What does it cost to align the spins of No⁵⁰⁺?

No⁵⁰⁺ (tellurium-like nobelium) has 52 electrons and a fixed nucleus, with H = Σᵢ(−½∇ᵢ² − 102/rᵢ) + W (continuum, nonrelativistic, atomic units), where W sums 1/rᵢⱼ over 1326 pairs. Bound the lowest energy E(S) at total spin S = 0, 4, 8, 12, 16, 20, 21, 25 and 26, and compare it with the ground state's, E₀.

Bounds, including those on the percentage cost of full polarization, are rounded outwards (lower ones down, upper ones up). Gaps and percentages come from the printed numbers.

The Hartree–Fock determinant [Kr] 4d¹⁰ 4f⁶ ⁷F gives E₀ ≤ −31167. A multiplet of spin S or more has a component with 26 + S electrons up and 26 − S down, which fill levels separately. Without W, shell n holds n² of each at −5202/n²:

S | up, by shell | down, by shell | Σ 1/(2n²) | E(S) ≥
0 | 1 + 4 + 9 + 12 | 1 + 4 + 9 + 12 | 15/4 | −39015
4 | 1 + 4 + 9 + 16 | 1 + 4 + 9 + 8 | 15/4 | −39015
8 | 1 + 4 + 9 + 16 + 4 | 1 + 4 + 9 + 4 | 741/200 | −38547
12 | 1 + 4 + 9 + 16 + 8 | 1 + 4 + 9 | 183/50 | −38079
16 | 1 + 4 + 9 + 16 + 12 | 1 + 4 + 5 | 1583/450 | −36599
20 | 1 + 4 + 9 + 16 + 16 | 1 + 4 + 1 | 1519/450 | −35120
21 | 1 + 4 + 9 + 16 + 17 | 1 + 4 | 167/50 | −34750
25 | 1 + 4 + 9 + 16 + 21 | 1 | 73/25 | −30380
26 | 1 + 4 + 9 + 16 + 22 | 0 | 61/25 | −25386

This already excludes S ≥ 25 for the ground state. Smearing the 52 electrons to Gaussians of width s lowers their repulsion, and their difference from a screening charge (charges q shaped like exp(−r²/a²)) has a positive Coulomb energy. Dropping that square gives Onsager's inequality W ≥ Σᵢu(rᵢ) − D, with u(r) = maxₛ[Σq erf(r/√(a² + s²))/r − 1/(√(2π)s)] and D = ΣΣqq′/√(π(a² + a′²)). That leaves independent electrons, whose lowest levels we add up. In −½∇² − 102/r + u with no condition on the spin, (q, a) = (1.6, 0.014), (5.6, 0.039), (15.2, 0.096), (29.4, 0.24) gives D ≤ 7180.04 and, per electron, the lower bounds 1s² −4693.97, 2s² −908.07, 2p⁶ −886.30, 3s² −299.87, 3p⁶ −288.82, 3d¹⁰ −267.81, 4s² −133.70, 4p⁶ −128.35, 4d¹⁰ −118.36, 4f⁶ −105.03, so E₀ ≥ −24383.92 − 7180.04 ≥ −31564.

Refitting the screening for each S, and taking a determinant of that spin, brackets each excitation energy:

S | determinant | E(S) ≤ | E(S) ≥ | E(S) − E₀
0 | [Kr] 4d¹⁰ 4f⁶ | −31166 | −31564 | 0 to 398
4 | [Kr] 4d⁹ 4f⁷ | −31154 | −31551 | 0 to 410
8 | [Kr] 4d⁵ 4f⁷ 5s 5p³ | −30982 | −31368 | 0 to 582
12 | [Ar] 3d¹⁰ 4s 4p³ 4d⁵ 4f⁷ 5s 5p³ 5d⁴ | −30739 | −31110 | 57 to 825
16 | [Ar] 3d⁶ 4s 4p³ 4d⁵ 4f⁷ 5s 5p³ 5d⁵ 5f³ | −29897 | −30237 | 930 to 1667
20 | [Ne] 3s² 3p³ 3d⁵ 4s 4p³ 4d⁵ 4f⁷ 5s 5p³ 5d⁵ 5f⁷ | −28951 | −29257 | 1910 to 2613
21 | [Ne] 3s 3p³ 3d⁵ 4s 4p³ 4d⁵ 4f⁷ 5s 5p³ 5d⁵ 5f⁷ 5g | −28689 | −28986 | 2181 to 2875
25 | 1s² 2s 2p³ 3s 3p³ 3d⁵ 4s 4p³ 4d⁵ 4f⁷ 5s 5p³ 5d⁵ 5f⁷ 5g⁵ | −25135 | −25362 | 5805 to 6429
26 | 1s 2s 2p³ 3s 3p³ 3d⁵ 4s 4p³ 4d⁵ 4f⁷ 5s 5p³ 5d⁵ 5f⁷ 5g⁶ | −20389 | −20579 | 10588 to 11175

Here are the certificates for four of these rows. For S = 8, (q, a) = (2, 0.015), (6.3, 0.044), (18.6, 0.11), (24.8, 0.28) and D ≤ 6949.06 (the unrounded sum of self-energies near 106, 360, 1255, 876 and cross terms near 306, 378, 200, 1116, 622, 1730). For S = 12, (q, a) = (2.3, 0.016), (7.9, 0.05), (22.1, 0.13), (19.5, 0.35) and D ≤ 6743.47 (the unrounded sum of self-energies near 132, 498, 1499, 433 and cross terms near 391, 438, 144, 1414, 492, 1302). For S = 21, (q, a) = (2.2, 0.016), (8.1, 0.05), (15.7, 0.14), (26, 0.38) and D ≤ 5608.23 (the unrounded sum of self-energies near 121, 523, 702, 710 and cross terms near 383, 277, 170, 965, 620, 1137). For S = 26, (q, a) = (1.8, 0.023), (5.4, 0.063), (14.3, 0.15), (30.4, 0.36) and D ≤ 4635.12 (the unrounded sum of self-energies near 56.2, 185, 544, 1024 and cross terms near 164, 191, 171, 536, 507, 1258). Lower bounds on the filled levels:

subshell | S = 8 | S = 12 | S = 21 | S = 26
1s | 1↑ 1↓ −4699.68 | 1↑ 1↓ −4705.37 | 1↑ 1↓ −4756.08 | 1↑ −4867.92
2s | 1↑ 1↓ −914.01 | 1↑ 1↓ −919.22 | 1↑ 1↓ −961.85 | 1↑ −1017.80
2p | 3↑ 3↓ −892.44 | 3↑ 3↓ −897.72 | 3↑ 3↓ −942.13 | 3↑ −1006.76
3s | 1↑ 1↓ −304.87 | 1↑ 1↓ −309.32 | 1↑ −335.71 | 1↑ −357.33
3p | 3↑ 3↓ −293.90 | 3↑ 3↓ −298.42 | 3↑ −326.32 | 3↑ −350.61
3d | 5↑ 5↓ −273.04 | 5↑ 5↓ −277.75 | 5↑ −309.31 | 5↑ −337.42
4s | 1↑ 1↓ −136.84 | 1↑ −140.03 | 1↑ −151.46 | 1↑ −158.79
4p | 3↑ 3↓ −131.56 | 3↑ −134.80 | 3↑ −146.76 | 3↑ −154.87
4d | 5↑ −121.76 | 5↑ −125.11 | 5↑ −138.27 | 5↑ −147.24
4f | 7↑ −108.83 | 7↑ −112.42 | 7↑ −127.54 | 7↑ −136.39
5s | 1↑ −76.66 | 1↑ −77.97 | 1↑ −82.32 | 1↑ −85.00
5p | 3↑ −74.04 | 3↑ −75.35 | 3↑ −79.86 | 3↑ −82.80
5d | empty | 4↑ −70.61 | 5↑ −75.43 | 5↑ −78.55
5f | empty | empty | 7↑ −69.85 | 7↑ −72.60
5g | empty | empty | 1↑ −63.72 | 6↑ −65.33

So E(8) ≥ −24417.99 − 6949.06 ≥ −31368, E(12) ≥ −24365.54 − 6743.47 ≥ −31110, E(21) ≥ −23377.45 − 5608.23 ≥ −28986 and E(26) ≥ −15942.92 − 4635.12 ≥ −20579. As −31110 > −31167, every ground state of No⁵⁰⁺ has S ≤ 11. S = 8 is not excluded: its determinant is 185 above the best one, but its gap is 386. Between neighbouring rows the bounds prove E(12) < E(16), E(16) < E(20), E(21) < E(25) and E(25) < E(26).

Each gap, split by evaluating the steps in the determinant, against its exchange energy X (uncertified):

S | gap | smearing loss | dropped square | the rest | X | gap/X
0 | 398 | 175 | 220 | 3 | 419 | 0.95
4 | 397 | 174 | 220 | 3 | 420 | 0.95
8 | 386 | 168 | 215 | 3 | 414 | 0.93
12 | 371 | 160 | 208 | 3 | 413 | 0.90
16 | 340 | 146 | 192 | 2 | 396 | 0.86
20 | 306 | 129 | 174 | 3 | 388 | 0.79
21 | 297 | 125 | 169 | 3 | 388 | 0.77
25 | 227 | 92 | 133 | 2 | 359 | 0.63
26 | 190 | 70 | 118 | 2 | 335 | 0.57

From S = 0 to 26 the antiparallel pairs, which no Fermi hole keeps apart, go from 676 to 0, and the smearing loss from 42% to 21% of X. Full polarization costs between 33.9% and 35.5% of the total binding energy.